Barta bounds for the 2pπ level of FBe¹²⁺ at R = 0.5

An electron in ℝ³ has H = −½Δ − 9/r_A − 4/r_B in atomic units, with A and B fixed 0.5 apart. With ξ = (r_A+r_B)/0.5 and η = (r_B−r_A)/0.5, 2pπ is ρe^(iφ)f(ξ)g(η), in cylindrical ρ and φ, where f has no node and g has no node. We enclose its energy E without any integral.

Bounds are rounded outwards (lower ones down, upper ones up). Gaps come from the printed bounds.

The atomic ψ = ρe^(iφ)exp(−(9/2)r_A) has Hψ/ψ = −81/8 − 4/r_B, which has no floor. With both cusps, ρe^(iφ)exp(−(9/2)r_A − 2r_B) has Hψ/ψ = −97/8 − 9cos θ, where AB subtends θ at the electron, so −169/8 ≤ E ≤ −25/8.

For E = −8p², 2r_Ar_B(H−E) acts on fg as the sum of
X = −(ξ²−1)∂² − 4ξ∂ + p²(ξ²−1) − 6.5ξ and Y = −(1−η²)∂² + 4η∂ + p²(1−η²) − 2.5η.
X's lowest eigenvalue α and Y's lowest β grow with p and cancel at 2pπ, so α + β ≥ 0 at some p proves E ≥ −8p². By Barta's inequality they lie within the ranges of Xf/f and Yg/g for positive trial functions.

From below, take p = 1.46, t = (ξ−1)/(ξ+1) in [0,1), and f = (ξ+1)^(0.23) e^(−1.46ξ)h(t). Then Xf/f has the term (2.92×2.23 − 6.5)ξ ≥ 0.0116, and the rest is −1.1316 − 0.2829t − [t(1−t)²h″ + (2 − 7.38t − 0.46t²)h′]/h. Put h = exp(∫v dt) with v = 0.04. That makes the rest
−1.2116 + 0.0107t + 0.0216t² − 0.0016t³,
which runs from −1.2116 at t = 0 to −1.1809 at 1. Adding the ξ term's 0.0116, α ≥ −1.200.
Put g = exp(∫v dη) with v = 0.67 + 0.35η. Then Yg/g = 2.1316 − 2.5η − 2.1316η² − (1−η²)(0.7989 + 0.469η + 0.1225η²) + 4η(0.67 + 0.35η)
= 1.3327 − 0.289η − 0.0552η² + 0.469η³ + 0.1225η⁴,
whose turning and end values are 1.2200 at η = −1, 1.4139 at −0.45, 1.2392 at 0.46 and 1.5800 at 1. So β ≥ 1.220, α + β ≥ 0.02, and E ≥ −8(1.46)² ≥ −17.06. Here and below, coefficients are shown rounded, but each step and value uses the exact ones.

From above, take p = 1.435, and f = (ξ+1)^(0.26) e^(−1.435ξ)h(t). Then Xf/f has the term (2.87×2.26 − 6.5)ξ ≤ −0.0138, and the rest is −1.2662 − 0.3276t − [t(1−t)²h″ + (2 − 7.22t − 0.52t²)h′]/h. Put h = exp(∫v dt) with v = 0.04. That makes the rest
−1.3462 − 0.0404t + 0.024t² − 0.0016t³,
whose turning and end values are −1.3462 at t = 0, −1.3643 at 0.93 and −1.3642 at 1. Adding the ξ term's −0.0138, α ≤ −1.360.
Put g = exp(∫v dη) with v = 0.73 + 0.23η. Then Yg/g = 2.0592 − 2.5η − 2.0592η² − (1−η²)(0.7629 + 0.3358η + 0.0529η²) + 4η(0.73 + 0.23η)
= 1.2963 + 0.0842η − 0.4292η² + 0.3358η³ + 0.0529η⁴,
whose turning and end values are 0.5000 at η = −1, 1.3009 at 0.11, 1.2713 at 0.64 and 1.3400 at 1. So β ≤ 1.340, α + β ≤ −0.02, and E ≤ −8(1.435)² ≤ −16.47.

At p = 1.46, α's floor −1.200 becomes −1.41 without the coefficient 0.04. At p = 1.46, β's floor 1.220 becomes −1.10 without the coefficient 0.67 and −0.18 without the coefficient 0.35. Without (ξ+1)^(0.23), Xf/f would fall like −0.66ξ and give no bound.

Tuning p and the polynomials in the two exponents, of the listed degrees in t and η, gives these bounds on E. It starts from a fit to the finite-difference results below. The slack is how far the floors lie under α and β at the true p.
degrees | lower | upper | gap/(−E) | slack under α, β | time
0, 0 | −33.5 | −12.7 | 124% | 0.2, 4 | 2 ms
0, 1 | −21.2 | −16.0 | 31% | 0.2, 1 | 20 ms
1, 2 | −16.94 | −16.62 | 1.9% | 0.0004, 0.08 | 50 ms
1, 3 | −16.759 | −16.739 | 0.12% | 0.0004, 0.003 | 50 ms
2, 4 | −16.7542 | −16.7488 | 0.032% | 5×10⁻⁶, 0.0009 | 60 ms
3, 6 | −16.752104 | −16.752073 | 0.00019% | <10⁻⁶, 8×10⁻⁶ | 60 ms

Finite differences, uncertified, give E ≈ −16.7521 and α = −β ≈ −1.286. At degree 2, the best Yg/g touches its floor at −1.00 (weight 0.12) and 0.46 (weight 0.88), the weights being the Lagrange multipliers of the search for the highest floor. As a distribution these have ⟨η⟩ = 0.28 and ⟨η²⟩ = 0.31, against the true 0.28 and 0.26.